Weighted cluster bounds for the pair-hopping model on the diamond lattice at n = 1

Spin-½ electrons move on an infinite three-dimensional lattice with sites A and B in each cell. Each cell's bonds, with the far end's cell offset in brackets, are A–B, B–A(1,0,0), B–A(0,1,0), B–A(0,0,1). Each site has four bonds.

  H = Σ_bonds [−t T_ij − W P_ij],

with T_ij = Σ_σ (c†_iσ c_jσ + h.c.) and P_ij = c†_i↑ c†_i↓ c_j↓ c_j↑ + h.c. Here t = 1 and W = 2. There is n = 1 electron per site, and e is the ground-state energy per site. How well do clusters of 2 to 8 sites bound e from below?

Bounds are rounded outwards (lower ones down, upper ones up), and levels are rounded down unless marked “about”. Unless stated otherwise, gaps and percentages come from the printed numbers.

Single bonds. First write H as a sum of two-site operators h.
  4 per cell: h = −T_12 − 2 P_12. Its covalent and even ionic singlets form [[0, −2], [−2, −2]]. With N = 0 to 4 electrons the lowest levels are 0, −1, −1 − √5 ≥ −3.2361, −1 and 0.
The minima add, so e ≥ 4 × (−3.2361)/2 = −6.4722.

Upper bounds come from trial states. Uncorrelated sites, filled at random, have energy 0. A BCS state (on-site pair amplitudes up to 0.41) gives e ≤ −2.6079. Separate rods holding 3/4 of the bonds, in matrix-product states of bond dimension 50, give e ≤ −2.1028. A gap is the distance from a lower bound to −2.6079, relative to the energy 2.6079 gained over the uncorrelated sites.

Anderson's clusters. Averaging a ground state over the lattice's symmetries keeps its energy and gives equivalent terms equal means. All sites are equivalent. So if a cluster operator h has the same total coefficient, for each type of term, as one cell of H, then 2e = ⟨h⟩, which is at least the lowest level λ of h over all sectors of particle number and Sᶻ. Particle–hole symmetry makes a chemical potential unnecessary. A cluster's means refer to the lowest state of h, or to a mixture if there are several. The table gives the lower bound on e when each total is shared equally, and when the shares are optimized. Sites are named by position, so B100 is site B of cell (1,0,0).
row | sites | shape | bonds | largest sector | equal weights | optimized | gap | seconds
(a) | A000 B000 A001 | path | 2 | 9 | −4.3402 | −4.3402 | 66% | <0.1
(b) | A000 B000 A001 A010 | star | 3 | 36 | −3.7218 | −3.7218 | 43% | <0.1
(c) | A000 B000 A001 A010 A100 | star | 4 | 100 | −3.2882 | −3.2882 | 26% | <0.1
(d) | B000 A001 B001 A010 B010 A011 | 6-ring | 6 | 400 | −3.9651 | −3.9651 | 52% | <0.1
(e) | A000 B000 A001 B001 A010 A100 | tree | 5 | 400 | −3.6751 | −3.2657 | 25% | 0.2
(f) | A001 B001 B010 A011 B100 A101 A110 | 6-ring, one dangling site | 7 | 1225 | −3.7129 | −3.5317 | 35% | 0.6
(g) | A001 B001 A002 B010 A011 B011 A101 | tree | 6 | 1225 | −3.4368 | −3.2158 | 23% | 0.6
(h) | B000 A001 B001 A010 B010 B100 A101 A110 | 8-ring | 8 | 4900 | −3.8425 | −3.8425 | 47% | 1
(i) | A011 B011 A012 A021 B101 B110 A111 B111 | tree | 7 | 4900 | −3.2943 | −3.1348 | 20% | 2
With equal weights (d), (e), (f), (g), (h) and (i) each lose to some smaller cluster. Optimized, (e) with 6 sites beats every equal-weight row. At equal size, optimized (e) beats (d), (g) beats (f) and (i) beats (h) despite having fewer bonds.

Number the sites as listed, from 1. Row (e) has bonds 12 23 25 26 34. Its optimized weights round to
  h = −2.91(T_12 + T_25 + T_26)/3 − 0.94 T_23 − 0.15 T_34 − 5.71(P_12 + P_25 + P_26)/3 − 2.34 P_23 + 0.05 P_34.
With 0, 1, 2, … electrons the lowest levels are about 0.00, −1.93, −5.80, −5.84, −6.511, −6.520, −6.532, −6.520, −6.511, −5.84, −5.80, −1.93, 0.00. The proved minimum gives e ≥ −6.5318/2 = −3.2659. A separate certificate, not shown, has less rounded coefficients, and its own minimum over all particle numbers gives −3.2657.

Row (i) has bonds 12 23 24 27 57 67 78. In its certificate, h is the sum over rows of the coefficient times the average of the operators.
operators | equal share | mean at equal shares (uncertified) | optimized coefficient, rounded
T_ij, total −4:
  T_12, T_23, T_24, T_57, T_67, T_78 | 6/7 | 0.82 | −3.2
  T_27 | 1/7 | 0.32 | −0.8
P_ij, total −8:
  P_12, P_23, P_24, P_57, P_67, P_78 | 6/7 | 0.49 | −5.05
  P_27 | 1/7 | 0.21 | −2.95
The levels are about 0.00, −1.41, −4.66, −4.92, −5.86, −5.75, −6.17, −5.98, −6.269, −5.98, −6.17, −5.75, −5.86, −4.92, −4.66, −1.41, 0.00. The proved minimum gives e ≥ −6.2695/2 ≥ −3.1348. Equal weights let ⟨T_12⟩ exceed ⟨T_27⟩ by 0.50, and the optimum brings both to about 0.68.

Reweighting (i) gains 0.1595, or 23% of its gap at equal weights. By the unrounded bounds of separate runs, reweighting only P_ij gives 93% of that gain and only T_ij gives 46%.

The gap 0.5269 of (i) splits among the terms of H by the difference of their uncertified means:
term | coefficient per site | mean in the bound | in the best trial state | part of the gap
T_ij | −2 | 0.6791 | 0.5627 | 0.233
P_ij | −4 | 0.4441 | 0.3707 | 0.294

Result: −3.1348 ≤ e ≤ −2.6079, a gap of 20%. The lower bound comes from row (i), as worked above.